Stability against breakup of charges (−1, −1, −1, +3) of masses (10, 10, 10, 1)

Four point charges move in continuous three-dimensional space, with H = Σ pᵢ²/2mᵢ + Σᵢ<ⱼ qᵢqⱼ/rᵢⱼ and ħ = 1. Particles 1 to 4 have charges −1, −1, −1, +3 and masses 10, 10, 10, 1. E is the bottom of the spectrum, at zero total momentum. No exclusion principle is imposed, as if identical particles were bosons or all had different internal states. Labels such as 14 name groups of particles. Is there a bound state, and by how much?

All bounds are rounded outwards (lower ones down, upper ones up). Percentages come from the printed numbers and, except the first trial function's, are rounded down.

By the HVZ theorem the continuum starts at the lowest breakup into two fragments. A trial energy proves binding only against lower bounds on those. A fragment with no attraction counts as 0, and a pair with attraction −g/r and ν = 1/mᵢ + 1/mⱼ has −g²/(2ν). Triples are bounded below by a verified local energy (Barta) or by their pairs. Upper bounds come from Gaussians or from their own breakups. Rounded outwards:
14, 24, 34: g = 3, ν = 1.1, energy [−4.0910, −4.0909]
124, 134, 234: [−7.8842, −7.8714], at least 92% below its pair 14

The breakups, up to symmetry, are:
fragments | their charges | energy
124 + 3 | +1, −1 | [−7.8842, −7.8714]
12 + 34 | −2, +2 | [−4.0910, −4.0909]
123 + 4 | −3, +3 | 0
The lowest is 124 + 3. If the lowest breakup has oppositely charged fragments, their 1/r tail binds them. Here every breakup is of that type. So the system is bound whatever a trial function gives.

A first trial function is exp(−Σ aᵢⱼrᵢⱼ²), with a₁₄ = a₂₄ = a₃₄ = 1.2 and the rest zero. Its kinetic energy is (3/2)Σaν ≈ (3/2)(3 × 1.2 × 1.1) ≈ 5.94. Each ⟨1/r⟩ is √(8/(πΩ)), where Ω is the pair's resistance in a network of conductances aᵢⱼ: Ω₁₂ = Ω₁₃ = Ω₂₃ = 1.667, Ω₁₄ = Ω₂₄ = Ω₃₄ = 0.8333. The potential energy is 3 × 1.236 − 9 × 1.748 ≈ −12.02. The total, about −6.08, is 23% short of −7.8842.

Sums of such Gaussians, symmetrized and with every aᵢⱼ locally optimized as a random search adds terms, under a growing cap on their widths, give in ball arithmetic the upper bounds U. Margins are relative, and rounded down.
Gaussians | U | margin below −7.8842 | below −7.8714 (no proof) | seconds
1 | −8.92 | 13.1% | 13.3% | 0.02
3 | −9.76 | 23.7% | 23.9% | 0.1
8 | −9.93 | 25.9% | 26.1% | 0.4
20 | −9.9482 | 26.1% | 26.3% | 1.5
60 | −9.9496 | 26.1% | 26.4% | 3.5
200 | −9.9497 | 26.1% | 26.4% | 19

U first passes −7.8842 with one Gaussian. The system is bound, by at least 2.06. A separate splitting of H into triples gives E ≥ −10.730, so the binding energy is at most 2.86.

In the last trial state (⟨1/r⟩ is rounded so as to raise the energy, and ⟨r⟩ is uncertified):
pairs | qᵢqⱼ | ⟨1/r⟩ | ⟨r⟩ | ⟨r⟩ of the pair alone
12, 13, 23 | +1 | 2.2407 | 0.555 | –
14, 24, 34 | −3 | 2.9579 | 0.486 | 0.550